Onsager's bound for U

In atomic units and in the continuum, 92 electrons around a fixed charge 92 have H = Σ (pᵢ²/2 − 92/rᵢ) + Σ 1/rᵢⱼ, with 4186 pairs. Bound the lowest energy E.

Final and intermediate bounds are rounded outwards (lower ones down, upper ones up), with their coefficients rounded in the safe direction. Gaps and percentages come from the printed numbers.

1. Bare shells. The repulsion is positive and can be dropped. The levels −4232/n², with 2n² places each, fill as 2, 8, 18, 32, 32, so E ≥ −4232·(2 + 8/4 + 18/9 + 32/16 + 32/25) ≥ −39280.

2. Screened shells. Let v = δ/(e^(δr) − 1). Lowering the centrifugal 1/r² to v² + δv makes −92v solvable (Eckart), with levels −(92/n − nδ/2)²/2 for all ℓ < n. Once n²δ ≥ 184 a level counts as 0, which is higher. Their filled sum is at least
S = −(92 − δ/2)² − 4(46 − δ)² − 9(92/3 − 3δ/2)² − 16(23 − 2δ)² = −33856 + 2760δ − 177δ²/2, if δ ≥ 7.36, which unbinds n = 5 and leaves 32 of the 92 at zero energy.
A cloud with potential Q(1/r − v) turns p²/2 − 92/r into Q/92 of the screened operator plus 1 − Q/92 of the bare one, and each is filled separately.

3. One kernel for everything. The kernel w = 1/r − v has a positive Fourier transform (Mathieu's inequality), and w(0) = δ/2. So the w-energy of 92 unit charges and a central −Q, self-energies included, isn't negative: Σ 1/rᵢⱼ ≥ QΣ w(rᵢ) − (92 + Q²)δ/4. Here and below, the rows show the best Q from a scan of integers, and a few others.
Q = 46: E ≥ (1/2)S − (1/2)·39280 − (92/4 + 2116/4)δ ≥ −36570 + 828δ − 44.25δ², at least −32700 for δ = 9.4.
Q = 62: E ≥ (31/46)S − (15/46)·39280 − (92/4 + 3844/4)δ ≥ −35630 + 876δ − 59.65δ², at least −32420 for δ = 7.4.
Q = 92: E ≥ S − (92/4 + 8464/4)δ ≥ −33860 + 621δ − 88.5δ², at least −34120 for δ = 7.4.

4. Onsager's inequality. The kernel (1 − e^(−μr))/r < 1/r is positive definite, and completing its square about a potential u(r)/r with u(0) = 0 gives Σ 1/rᵢⱼ ≥ Σ u(rᵢ)/rᵢ − ½∫(u′² + u″²/μ²)dr − 46μ. For u = Q(1 − rv) the integral term is Q²(δ + δ³/(5μ²))(15 − π²)/36, and (15 − π²)/36 < 1/7. The best μ/δ is near (Q²/805)^(1/3).
Q = 46, μ = 1.4δ: E ≥ (1/2)S − (1/2)·39280 − (2116/7 + 2116/(35·1.4²) + 92·1.4/2)δ ≥ −36570 + 982.4δ − 44.25δ², at least −31120 for δ = 11.
Q = 69, μ = 1.8δ: E ≥ (3/4)S − (1/4)·39280 − (4761/7 + 4761/(35·1.8²) + 92·1.8/2)δ ≥ −35220 + 1265δ − 66.38δ², at least −29200 for δ = 9.5.
Q = 92, μ = 2.2δ: E ≥ S − (8464/7 + 8464/(35·2.2²) + 92·2.2/2)δ ≥ −33860 + 1399δ − 88.5δ², at least −28340 for δ = 7.9.

5. A trial state. For this bound, take the filling 1s² 2p⁶ 2s² 3d¹⁰ 3s² 3p⁶ 4f¹⁴ 4s² 4p⁶ 4d¹⁰ 5g¹⁸ 5s² 5p⁶ 5d⁶, which needn't be the atom's own. Average over determinants and drop exchange. By Newton's theorem each pair repels by at most ⟨1/r⟩ of its later member, so each subshell sees a point charge Z* and can be hydrogenic. Within a nodeless one there is a further factor 1 − C(4n, 2n)/16ⁿ, at most 5/8 for 1s, 0.73 for 2p, 0.78 for 3d, 0.81 for 4f and 0.83 for 5g. Some combination of hydrogenic 3d, 4d and 5d is orthogonal to the 3d and 4d already chosen, and serves as 5d with energy at most −Z*²/50; likewise for 2s, 3s, 3p, 4s, 4p, 4d, 5s and 5p.
1s²: Z* = 92 − 5/16 = 91.6875, energy −2·91.6875²/2 ≤ −8406
2p⁶: Z* = 92 − 2 − 2.5·0.73 = 88.175, energy −6·88.175²/8 ≤ −5831
2s²: Z* = 92 − 8 − 0.5 = 83.5, energy −2·83.5²/8 ≤ −1743
3d¹⁰: Z* = 92 − 10 − 4.5·0.78 = 78.49, energy −10·78.49²/18 ≤ −3422
3s²: Z* = 92 − 20 − 0.5 = 71.5, energy −2·71.5²/18 ≤ −568
3p⁶: Z* = 92 − 22 − 2.5 = 67.5, energy −6·67.5²/18 ≤ −1518
4f¹⁴: Z* = 92 − 28 − 6.5·0.81 = 58.735, energy −14·58.735²/32 ≤ −1509
4s²: Z* = 92 − 42 − 0.5 = 49.5, energy −2·49.5²/32 ≤ −153
4p⁶: Z* = 92 − 44 − 2.5 = 45.5, energy −6·45.5²/32 ≤ −388
4d¹⁰: Z* = 92 − 50 − 4.5 = 37.5, energy −10·37.5²/32 ≤ −439
5g¹⁸: Z* = 92 − 60 − 8.5·0.83 = 24.945, energy −18·24.945²/50 ≤ −224
5s²: Z* = 92 − 78 − 0.5 = 13.5, energy −2·13.5²/50 ≤ −7.2
5p⁶: Z* = 92 − 80 − 2.5 = 9.5, energy −6·9.5²/50 ≤ −10
5d⁶: Z* = 92 − 86 − 2.5 = 3.5, energy −6·3.5²/50 ≤ −1.4
The sum is −24219.6, and rounding up, E ≤ −24210.

Result: −28340 ≤ E ≤ −24210. Relative to the trial state's total binding, 24210, the gaps are 62.2% (no repulsion), 33.9% (Onsager, one kernel) and 17.1% (Onsager). Screening with Q = 92 closes 72.6% of the first gap.

Uncertified slack: at Q = 92 and δ = 7.9 the true one-particle levels are 1s² −3876, 2s² −726, 2p⁶ −721, 3s² −177, 3p⁶ −172, 3d¹⁰ −162, 4s² −26, 4p⁶ −22, 4d¹⁰ −14, 4f¹⁴ −0.88, with 32 left near zero. They sum to about −16872, against S ≈ −17575, so step 2 loses 703. A numerical mean field with exchange gives −25665, which is 1455 below the trial bound. That leaves 1972 of the gap 4130 to Onsager's step and that estimate's own error.